How strongly is ²⁰⁵Tl⁺–¹³²Xe bound?

Let ρ = r/(3.5 Å) > 0 be the scaled separation in ²⁰⁵Tl⁺–¹³²Xe, and u = 1/ρ. At rotational quantum number J, in cm⁻¹,

H = −B d²/dρ² + BJ(J + 1)u² + V, B = 0.01715, V = −2310u⁴ + 7190u⁶ − 29770u⁸ + 39730u¹⁰ − 20650u¹² + 3900u¹⁴.

B belongs to the reduced mass 80.26 daltons. V was fitted to counterpoise-corrected CCSD(T) energies in a diffuse triple-zeta basis from 3.0 to 7.8 Å (rms error 0.3% of the depth), so its coefficients are not the true long-range constants. The rounded numbers define H, whose continuum starts at 0.

Bound the lowest energy E at J = 0, and find the highest J at which H has a negative eigenvalue. All claims are about this model, not about experiment.

Bounds, including the tabulated min U and any figure marked "at least" or "at most", are rounded outwards (lower ones down, upper ones up). The percentages below come from the printed numbers.

V is lowest at u = 1.0020 (r = 3.493 Å), so E ≥ −1910.16. The harmonic quantum there is 53.20. For any W(u), H = B(−d/dρ + W)(d/dρ + W) + U at J = 0, with U = V − 0.01715(W² + u² dW/du), so E ≥ min U. The wall 3900u¹⁴ keeps U bounded below only if W has degree at most 7, with a top coefficient of at most 477 in size. With a constant and one power, the bounds and their slack (the distance to the best upper bound below, −1883.66227) are:

W | min U | slack/zero-point energy (26.5)
330 − 330u | −1905 | 81%
330 − 330u² | −1899 | 58%
332 − 330u³ | −1893.1 | 36%
331.7 − 331u⁴ | −1887.4 | 14%
242 − 240u⁵ | −1889.6 | 22%
166 − 164u⁶ | −1893.2 | 36%
114 − 112u⁷ | −1897 | 50%

The best of these has U ≈ −1886.927 + 1455.890u⁴ + 22.707u⁵ + 7190.000u⁶ − 31648.971u⁸ + 39730.000u¹⁰ − 20650.000u¹² + 3900.000u¹⁴, with minima −1886.93 at u = 0 and −1887.31 at u = 1. Each row below adds the power for which the search found the highest bound (the time is for its last solution alone):

added | W | min U | slack | time
u | 317.7 + 45u − 361.7u⁴ | −1886.0 | 8.8% | 300 ms
u⁵ | −123.054566 + 877.55977u − 1355.52533u⁴ + 601.67903u⁵ | −1883.66268 | 0.0015% | 600 ms

From above, ρ^1541 exp(−1541ρ) has ⟨uⁿ⟩ = 3082ⁿ(3082 − n)!/3082!. Its kinetic energy is 13.2184 and ⟨V⟩ = −2314.5032 + 7225.0997 − 30041.9147 + 40314.9555 − 21097.5447 + 4017.0429, so E ≤ −1883.646. With the same exponential, Ritz's method gives −1883.66223 with ρ^1540 to ρ^1543 and −1883.66227 with ρ^1538 to ρ^1547. The dissociation energy of ²⁰⁵Tl⁺–¹³²Xe thus lies in [1883.66227, 1883.66268] cm⁻¹, at least 98.6% of the well's depth. The harmonic level, min V plus half the quantum or −1883.56, is too high by at least 0.10.

Rotation unbinds the pair once 0.01715J(J + 1) + U/u² ≥ 0 everywhere. With W = 0, V/u² ≥ −2013.129, which rules out J ≥ 343. With W = 336.1u − 404.7u⁴,

U/u² ≈ −1943.0832 − 2310.0000u² + 4693.2371u³ + 7190.0000u⁴ − 32578.8628u⁶ + 39730.0000u⁸ − 20650.0000u¹⁰ + 3900.0000u¹² ≥ −1995.8024,

and 0.01715·341·342 = 2000.0673 rules out J ≥ 341. At J = 340, 60 powers of ρ give an energy of at most −4.03. So the last bound rotational level of ²⁰⁵Tl⁺–¹³²Xe has J = 340.

Gaps and ratios use the printed bounds unless stated. Intermediate decimals and uncertified values are each rounded from full precision. The final lower bound is that of the W with 4 adjustable terms.